Ground state of 4 logarithmic charges on the interval (0, 1) beside 2 fixed charges

4 classical unit charges move on the interval (0, 1), with the pair energy −ln|x − x′|. Each also has the energy U(x) = −ln|x| − 5 ln|x − 1|, from a charge 1 fixed at 0 and a charge 5 fixed at 1. Find the lowest energy E₀, and how close small clusters come to it from below.

Bounds are rounded outwards (lower ones down, upper ones up). Gaps come from the printed bounds.

With the order fixed, every term is convex, so the energy lies above its tangent plane and a stationary point is that sector's minimum. Following Stieltjes, let y = Π(x − x_i). The force on x_i from the other mobile charges is y″/(2y′), and must equal U′ = −1/x − 5/(x − 1). So (x² − x)y″ + (12x − 2)y′ vanishes at all 4 zeros of y, and is a multiple of y. The leading power fixes the factor as 60.

The operator acts as x ↦ 12x − 2, x² ↦ 26x² − 6x, x³ ↦ 42x³ − 12x², x⁴ ↦ 60x⁴ − 20x³. Matching powers from the top, each coefficient is the one before times −10/9, −6/17, −1/8, −1/30, so y is proportional to the shifted Jacobi polynomial 612x⁴ − 680x³ + 240x² − 30x + 1, with zeros at 0.052, 0.169, 0.339, 0.551.

The energy needs only symmetric functions. The discriminant Π(x_i − x_j)² is 2⁻⁴·3⁻⁹·11·13³·17⁻⁵, while |y(0)| = 2⁻²·3⁻²·17⁻¹ and |y(1)| = 2⁻²·3⁻²·11·13·17⁻¹. So
E₀ = 14 ln 2 + 16.5 ln 3 − 5.5 ln 11 − 6.5 ln 13 + 8.5 ln 17,
which lies between 22.052881 and 22.052882.

Cluster bounds, for comparison. Averaging over all subsets of m charges, E is 12/(m(m − 1)) times the mean energy of a subset in the weaker field tU, with t = (m − 1)/3. The same equation gives a subset's minimum. The last column is the gap per pair, relative to the unit coupling.
m | t | polynomial | best positions | minimum | factor | lower bound | gap
2 | 1/3 | 27x² − 15x + 1 | 0.077, 0.478 | 3.23151 | 6 | 19.389 | 44%
3 | 2/3 | 1782x³ − 1485x² + 315x − 14 | 0.06, 0.248, 0.525 | 10.59325 | 2 | 21.186 | 14%